Shooting with a truncated series for a quartic potential in three dimensions

(a) A particle in three dimensions has H = −∇² + V with V = r⁴/2 (ħ²/2m = 1). E₀ is its lowest energy with angular momentum ℓ = 2. Enclose E₀ with a few terms of a Taylor series.
(b) As in (a), with ℓ = 3.

(a) Writing ψ = r²Yf(r), with Y a spherical harmonic, makes f a radial function in 7 dimensions, with ∇²f = f″ + 6f′/r and weight r⁶.

Solve (H − E)Pφ = 0 by a series P = Σcₙrⁿ with c₀ = 1, and cut it off, leaving (H − E)Pφ = Rφ. If P > 0 and R ≥ 0, Barta's inequality gives E₀ ≥ E. If R ≤ 0 up to a first zero of P, then Pφ cut off there is a trial state, and E₀ ≤ E.

With E = 8 and φ = e^(−r²), n(n + 5)cₙ = (4n − 2)cₙ₋₂ − 4cₙ₋₄ + (1/2)cₙ₋₆. So c₂ = 6/14 = 3/7 and c₄ = (6 − 4)/36 = 1/18. Stopping there,
  P = r⁴/18 + 3r²/7 + 1 > 0
  R = r⁸/36 − r⁶/126 + r⁴/126 = (1/36)r⁴(r² − 1/7)² + 13r⁴/1764 ≥ 0
so E₀ ≥ 8.

With E = 9 and φ = e^(−3r²/4), n(n + 5)cₙ = (3n − 9/2)cₙ₋₂ − (9/4)cₙ₋₄ + (1/2)cₙ₋₆. So c₂ = (3/2)/14 = 3/28 and c₄ = (45/56 − 9/4)/36 = −9/224. Stopping there,
  P(3) = 1 + 27/28 − 729/224 < 0
  −R = 9r⁸/448 − 129r⁶/896 + 127r⁴/448 = (9/448)r⁴(r² − 43/12)² + 183r⁴/7168 ≥ 0 up to r = 3
so E₀ ≤ 9.

So 8.00 ≤ E₀ ≤ 9.00, a gap of 12% of the height above the bottom of the well. Numerically (uncertified) E₀ ≈ 8.606. On the same scale the lower bound misses it by 7.0%, and the upper by 4.6%.

(b) Writing ψ = r³Yf(r), with Y a spherical harmonic, makes f a radial function in 9 dimensions, with ∇²f = f″ + 8f′/r and weight r⁸.

With E = 10 and φ = e^(−r²), n(n + 7)cₙ = 4ncₙ₋₂ − 4cₙ₋₄ + (1/2)cₙ₋₆. So c₂ = 8/18 = 4/9 and c₄ = (64/9 − 4)/44 = 7/99. Stopping there,
  P = 7r⁴/99 + 4r²/9 + 1 > 0
  R = 7r⁸/198 − 2r⁶/33 + 83r⁴/198 = (7/198)r⁴(r² − 6/7)² + 545r⁴/1386 ≥ 0
so E₀ ≥ 10.

With E = 12 and φ = e^(−r²), n(n + 7)cₙ = (4n − 2)cₙ₋₂ − 4cₙ₋₄ + (1/2)cₙ₋₆. So c₂ = 6/18 = 1/3, c₄ = (14/3 − 4)/44 = 1/66 and c₆ = (1/3 − 4/3 + 1/2)/78 = −1/156. Stopping there,
  P(4) = 1 + 16/3 + 128/33 − 1024/39 < 0
  −R = r¹⁰/312 − 19r⁸/572 + 37r⁶/429 = (1/312)r⁶(r² − 57/11)² + 7r⁶/37752 ≥ 0 up to r = 4
so E₀ ≤ 12.

So 10.00 ≤ E₀ ≤ 12.00, a gap of 17% of the height above the bottom of the well. Numerically (uncertified) E₀ ≈ 11.845. On the same scale the lower bound misses it by 16%, and the upper by 1.3%.